Bottom of the lowest band, from local energies, in an orthorhombic lattice with space group Pmma

A particle in the infinite continuum has H = −∇² + V, where

V = 3 C₁ − 1.5 C₂ − 2.5 C₃
C₁ = cos y
C₂ = sin x sin z
C₃ = cos y cos z

The coordinates are the phases bᵢ·r of the cell's reciprocal basis, so ∇² = ∂x² + 1.5∂y² + 2∂z², with energies in units of ħ²b₁²/2m. Reciprocal vectors G = (h, j, l) have integer entries, and |G|² = h² + 1.5j² + 2l². Bound the least energy E₀, which is measured from V's mean.

Bounds are rounded outwards (lower ones down, upper ones up). Percentages come from the printed numbers.

Term by term V ≥ −(3×1 + 1.5×1 + 2.5×1) = −7, and subdividing the cell proves V ≥ v = −5.92. To improve on E₀ ≥ −5.92, write H = (∇ + ∇S)†·(∇ + ∇S) + ε, with S real and periodic. Here ε = V + ∇²S − |∇S|² is the local energy of exp(−S). The first term is nonnegative and annihilates exp(−S), so min ε ≤ E₀ ≤ max ε (Barta).

Build S from C₁, C₂ and C₃. Each symmetrized wave C below has −∇²C = tC, so its coefficient in ∇Cᵢ·∇Cⱼ is that in CᵢCⱼ times (tᵢ + tⱼ − t)/2.

wave | t | size at most
C₁ | 1.5 | 1
C₂ | 3 | 1
C₃ | 3.5 | 1
C₄ = cos z | 2 | 1
C₅ = cos 2x | 4 | 1
C₆ = sin x cos y sin z | 4.5 | 1
C₇ = cos 2y | 6 | 1
C₈ = cos 2y cos z | 8 | 1
C₉ = cos 2z | 8 | 1
C₁₀ = sin x cos y sin 2z | 10.5 | 1
C₁₁ = cos 2x cos 2z | 12 | 1
C₁₂ = cos 2y cos 2z | 14 | 1

C₁² = 1/2 + (1/2) C₇, so |∇C₁|² = 3/4 − (3/4) C₇
C₁C₂ = C₆, so ∇C₁·∇C₂ = 0
C₁C₃ = (1/2) C₄ + (1/2) C₈, so ∇C₁·∇C₃ = (3/4) C₄ − (3/4) C₈
C₂² = 1/4 − (1/4) C₅ − (1/4) C₉ + (1/4) C₁₁, so |∇C₂|² = 3/4 − (1/4) C₅ + (1/4) C₉ − (3/4) C₁₁
C₂C₃ = (1/2) C₁₀, so ∇C₂·∇C₃ = −C₁₀
C₃² = 1/4 + (1/4) C₇ + (1/4) C₉ + (1/4) C₁₂, so |∇C₃|² = 7/8 + (1/8) C₇ − (1/8) C₉ − (7/8) C₁₂

For S = s₁C₁ + s₂C₂ + s₃C₃, ε has mean −0.75 s₁² − 0.75 s₂² − 0.875 s₃², and its terms include C₁ times 3 − 1.5 s₁, C₂ times −1.5 − 3 s₂ and C₃ times −2.5 − 3.5 s₃.

The coefficients 2, −0.5 and −5/7 would make ∇²S cancel V. Tuned for a term-by-term estimate, S = −0.48 C₂ − 0.68 C₃ gives
ε = −0.5774 + 3 C₁ − 0.06 C₂ − 0.12 C₃ + 0.0576 C₅ − 0.0578 C₇ + 0.0002 C₉ + 0.6528 C₁₀ + 0.1728 C₁₁ + 0.4046 C₁₂.
The waves add up to at most 4.526 in size, so E₀ ≥ −5.11.

Tuned for the true minimum, S = 0.62 C₁ − 0.32 C₂ − 0.51 C₃ gives
ε = −0.5926875 + 2.07 C₁ − 0.54 C₂ − 0.715 C₃ + 0.4743 C₄ + 0.0256 C₅ + 0.2557875 C₇ − 0.4743 C₈ + 0.0069125 C₉ + 0.3264 C₁₀ + 0.0768 C₁₁ + 0.2275875 C₁₂.
At (π/2, π, π/2), ε ≈ −3.13, and subdivision proves −3.14 ≤ ε ≤ 3.0 everywhere.

Since min ε is concave in S, it can be maximized numerically, and then proved by subdivision. The listed waves join S in order of their terms' sizes in the last ε above. The shortfall is measured from the upper end of −2.4595 ≤ E₀ ≤ −2.4594, which Ritz's method and a Schur complement give in 682 fully symmetric functions (the ground state is positive, so it has that symmetry).

waves in S | rounded coefficients of C₁, C₂, C₃ | E₀ ≥ | relative shortfall | time
C₁, C₂ and C₃ | 0.61, −0.33, −0.52 | −3.134 | 27% | 93 ms
+ C₄, C₈ | 0.97, −0.33, −0.48 | −2.818 | 15% | 0.1 s
+ C₇, C₁₀, C₁₂ | 1.2, −0.37, −0.29 | −2.693 | 9.5% | 0.6 s
+ C₅, C₆, C₉, C₁₁ | 1.1, −0.35, −0.35 | −2.595 | 5.5% | 1.4 s
+ 12 more from the previous row's ε | 1.3, −0.42, −0.38 | −2.509 | 2.0% | 0.8 s
+ 24 more from the previous row's ε | 1.4, −0.45, −0.40 | −2.474 | 0.59% | 1.7 s

Add one wave to C₁, C₂ and C₃ and optimize again, for six of the nine others. C₄ with a rounded coefficient of 0.35 gives E₀ ≥ −2.889 (removing 36% of the shortfall), C₇ with 0.067 gives −3.046 (13%), C₈ with −0.080 gives −2.904 (34%), C₁₀ with 0.030 gives −3.089 (6.7%), C₁₁ with 0.0099 gives −3.090 (6.5%) and C₁₂ with 0.031 gives −2.999 (20%).

Second-order perturbation theory gives −3²×(1/2)/1.5 − 1.5²×(1/4)/3 − 2.5²×(1/4)/3.5 ≈ −3.634, which is provably too low, by about 48% of |E₀|.